Classical spins with Kitaev and off-diagonal terms on the kagome lattice, with J₁, K₁ and Γ₁

The infinite kagome lattice consists of the integer points (x, y) with x and y not both even, with metric R² = x² + xy + y². Each site has a classical unit vector S in three dimensions, and each pair of class 1 has the energy J₁ S·S′ + K₁ S_γS′_γ − Γ₁ n_αn_β(S_αS′_β + S_βS′_α). For the separation (x, y) from S to S′, n is the shortest integer vector along (x + y, −x, −y), γ is the axis on which n vanishes, and α, β are the axes on which n is not zero.

class | R² | example | pairs per site
1 | 1 | (1,0) to (0,1) | 2

Bound the ground-state energy per site, E₀, for (J₁, K₁, Γ₁) = (4, 6, 1), (−1, −1, 5), (−5, −4, −6) and (3, −2, 3).

Decimal bounds are rounded outwards (lower ones down, upper ones up). Gaps come from the printed bounds.

The Luttinger–Tisza method relaxes |S| = 1 on every site to ⟨|S|²⟩ = 1 on average. The energy is then a quadratic form in Fourier modes, so E₀ ≥ min λ(k), where λ is the lowest eigenvalue of Λ = ½ Σ M e^(ik·r), summed over the separations r from one sublattice to another, with M the matrix of a bond S·MS′. Here k·r = ux + vy, and the sublattices are those of (0,1), (1,0) and (1,1). The nonzero upper entries are
Λ(1x,2x) = J₁ cos(u−v) + K₁ cos(u−v)
Λ(1x,3x) = Λ(1y,3y) = J₁ cos u
Λ(1x,3y) = Λ(1y,3x) = Γ₁ cos u
Λ(1y,2y) = Λ(1z,2z) = J₁ cos(u−v)
Λ(1y,2z) = Λ(1z,2y) = Γ₁ cos(u−v)
Λ(1z,3z) = J₁ cos u + K₁ cos u
Λ(2x,3x) = Λ(2z,3z) = J₁ cos v
Λ(2x,3z) = Λ(2z,3x) = Γ₁ cos v
Λ(2y,3y) = J₁ cos v + K₁ cos v

Symmetric points of the zone, with some exact eigenvalues, are:
k₁ = (0°, 0°): −J₁ − K₁ − Γ₁, and eight more
k₂ = (90°, 0°): −J₁ − Γ₁, −J₁ − K₁, J₁ − Γ₁, 0 (×3), Γ₁ − J₁, J₁ + K₁, J₁ + Γ₁
k₃ = (−60°, 60°): (J₁ + K₁ + Γ₁)/2, and eight more

For (4, 6, 1), the largest singular value of M is 10 in class 1, so term by term E₀ ≥ −2·10 = −20.
In floating point, λ = −11, −10, −6.8642 at the symmetric points. The least found is −11, at k₁. A grid of N steps along each reciprocal period misses at most B(2π/N)²/8, where B sums bounds on Λ's second derivatives in those phases. With B = 15/2, the grids N = 8, 64, 8192 (refined only where needed, in interval arithmetic) each have the least λ = −11, and so prove E₀ ≥ −11.58, −11.0091, −11.0001, in 0.4 s.
Coplanar spins with periods (2,0), (0,2), pointing along [−1,1,0] at (1,0); [1,0,−1] at (0,1); [0,−1,1] at (1,1), have energies per site, coupling by coupling, of (−4, −6, −1) and E = −11. So −11.0001 ≤ E₀ ≤ −11. Relative to the size of the upper bound, the gaps were 82% (terms) and 0.00091% (Luttinger–Tisza, all from the grid and rounding).

For (−1, −1, 5), the largest singular value of M is 6 in class 1, so term by term E₀ ≥ −2·6 = −12.
Here λ = −7.0804, −6, −5.1375 at the symmetric points. The least found is −7.0804, at k₁. With B = 6, the grids N = 8, 64, 8192 each have the least λ = −7.0804, and so prove E₀ ≥ −7.55, −7.0877, −7.0805, in 0.1 s.
Coplanar spins with periods (2,0), (0,2), pointing along [−367,−748,553] at (1,0); [367,−553,748] at (0,1); [0,−1,1] at (1,1), have energies (−1.6883, −0.6154, −4.6144) and E ≤ −6.9181. So −7.0805 ≤ E₀ ≤ −6.9181. The gaps were 73% (terms) and 2.3% (Luttinger–Tisza).

For (−5, −4, −6), the largest singular value of M is 11 in class 1, so term by term E₀ ≥ −2·11 = −22.
Here λ = −20.7284, −11, −15/2 at the symmetric points. The least found is −20.7284, at k₁. With B = 11, the grids N = 8, 64, 8192 each have the least λ = −20.7284, and so prove E₀ ≥ −21.58, −20.742, −20.7285.
Noncoplanar spins with periods (2,0), (0,2), pointing along [−1099,−1099,−1259] at (1,0); [−1099,−1259,−1099] at (0,1); [−1259,−1099,−1099] at (1,1), have energies (−9.9360, −2.4152, −8.3772) and E ≤ −20.7284. So −20.7285 ≤ E₀ ≤ −20.7284. The gaps were 6.1% (terms) and 0.00048% (Luttinger–Tisza, all from the grid and rounding).

For (3, −2, 3), the largest singular value of M is 6 in class 1, so term by term E₀ ≥ −2·6 = −12.
Here λ = −6.5414, −6, −4.6794 at the symmetric points. The least found is −6.5414, at k₁. With B = 6, the grids N = 8, 64, 8192 each have the least λ = −6.54138, and so prove E₀ ≥ −7.01, −6.5487, −6.5414, in 0.1 s.
Coplanar spins with periods (2,0), (0,2), pointing along [694,868,1663] at (1,0); [−694,−1663,−868] at (0,1); [0,1,−1] at (1,1), have energies (−2.8082, −0.6578, −2.7406) and E ≤ −6.2066. So −6.5414 ≤ E₀ ≤ −6.2066. The gaps were 93% (terms) and 5.4% (Luttinger–Tisza).